Rabi model: bounds on ⟨a†a⟩

A doublet (σz = ±1, σ₊ = σ₋† = |↑⟩⟨↓|) couples to an untruncated oscillator a. In units of a's quantum,
H = a†a + 0.5σz + 0.6(a + a†)(σ₊ + σ₋).
Enclose ⟨a†a⟩ in the lowest of the states that H connects to |0,↑⟩ (no quanta).

Bounds are rounded outwards (lower ones down, upper ones up), and pivots are rounded down. Widths come from the printed numbers.

aσ₋ annihilates |0,↑⟩, and a†σ₋ and a†σ₊ alternately generate |0,↑⟩, |1,↓⟩, |2,↑⟩, |3,↓⟩, |4,↑⟩, …. In this chain d(n) = ⟨n|H|n⟩ and β(n) = ⟨n−1|H|n⟩², counting sites from 0.
|2j,↑⟩: d(2j) = 2j + 0.5, β(2j) = 0.36(2j).
|2j+1,↓⟩: d(2j+1) = (2j+1) − 0.5 = 2j + 0.5, β(2j+1) = 0.36(2j+1).
Thus d = 0.5, 0.5, 2.5, 2.5, 4.5, 4.5, 6.5, 6.5, … and β = 0, 0.36, 0.72, 1.08, 1.44, 1.8, 2.16, 2.52, ….

The lowest state is a trial state for H + εa†a, whose lowest level therefore obeys E(ε) ≤ E(0) + ε⟨a†a⟩. So E(0) is needed from above, and E(±ε) from below. The state ψ = (78, −100, 36, −15, 4, −1) has Σψ² = 17622 and Σdψ² = 3042 + 5000 + 3240 + 562.5 + 72 + 4.5 = 11921, and the links subtract 2(7800√0.36 + 3600√0.72 + 540√1.08 + 60√1.44 + 4√1.8) ≥ 16746.5, so ⟨H⟩ ≤ (11921 − 16746.5)/17622 ≤ −0.2738. Its own value of a†a, (10000 + 2592 + 675 + 64 + 5)/17622 ≈ 0.757, is no bound.

For ε = 0.05, d(2j) = 2.1j + 0.5 and d(2j+1) = 2.1j + 0.55. For any weight q > 0, a link can lower the energy by at most qψ(n)² + (β/q)ψ(n−1)², by a completed square. So H ≥ diag R, with R(n) = d(n) − q(n) − β(n+1)/q(n+1) and q(0) = 0. The weights q(2j) = 0.75(2j) and q(2j+1) = 0.75(2j+1) give
R(2j) = 2.1j + 0.5 − 0.75(2j) − 0.48 = 0.6j + 0.02,
R(2j+1) = 2.1j + 0.55 − 0.75(2j+1) − 0.48 = 0.6j − 0.68.
Beyond site 5, R(n) ≥ R(7) = 1.12 ≥ x = −0.2368, so there the pivots of H − x, eliminated inwards by p(n) = d(n) − x − β(n+1)/p(n+1), are at least q(n). From q(6) = 4.5, rounding down:
p(5): 4.9868 − 2.16/4.5 → 4.5068
p(4): 4.9368 − 1.8/4.5068 → 4.5374
p(3): 2.8868 − 1.44/4.5374 → 2.5694
p(2): 2.8368 − 1.08/2.5694 → 2.4164
p(1): 0.7868 − 0.72/2.4164 → 0.4888
p(0): 0.7368 − 0.36/0.4888 → 0.0003
All are positive, so E(0.05) ≥ −0.2368.

For ε = −0.05, d(2j) = 1.9j + 0.5 and d(2j+1) = 1.9j + 0.45. The same q gives R(2j) = 0.4j + 0.02 and R(2j+1) = 0.4j − 0.78. Beyond site 5, R(n) ≥ R(7) = 0.42 ≥ x = −0.3132, and from q(6) = 4.5:
p(5): 4.5632 − 2.16/4.5 → 4.0832
p(4): 4.6132 − 1.8/4.0832 → 4.1723
p(3): 2.6632 − 1.44/4.1723 → 2.318
p(2): 2.7132 − 1.08/2.318 → 2.2472
p(1): 0.7632 − 0.72/2.2472 → 0.4428
p(0): 0.8132 − 0.36/0.4428 → 0.0001
So E(−0.05) ≥ −0.3132.

Hence ⟨a†a⟩ ≥ (−0.2368 + 0.2738)/0.05 = 0.74 and ⟨a†a⟩ ≤ (−0.2738 + 0.3132)/0.05 = 0.788. With more digits in the energies, and ⟨a†a⟩ ≈ 0.764 as the scale:
last site kept | ε | lower | upper | width/⟨a†a⟩
2 | ±0.1 | 0.38 | 2.85 | 3.2
2 | ±0.01 | −2.43 | 3.90 | 8.3
2 | ±0.001 | −30.9 | 32.4 | 83
5 | ±0.1 | 0.726 | 0.806 | 0.10
5 | ±0.01 | 0.756 | 0.773 | 0.022
5 | ±0.001 | 0.720 | 0.808 | 0.12
9 | ±0.1 | 0.726 | 0.805 | 0.10
9 | ±0.01 | 0.7604 | 0.7682 | 0.010
9 | ±0.001 | 0.76391 | 0.76469 | 0.0010

The curvature −E″(0) ≈ 0.78 adds about 0.78|ε| to the width at small ε, while errors in the energies are divided by |ε|. From the row with last site 9 and ε = ±0.001, 0.76391 ≤ ⟨a†a⟩ ≤ 0.76469.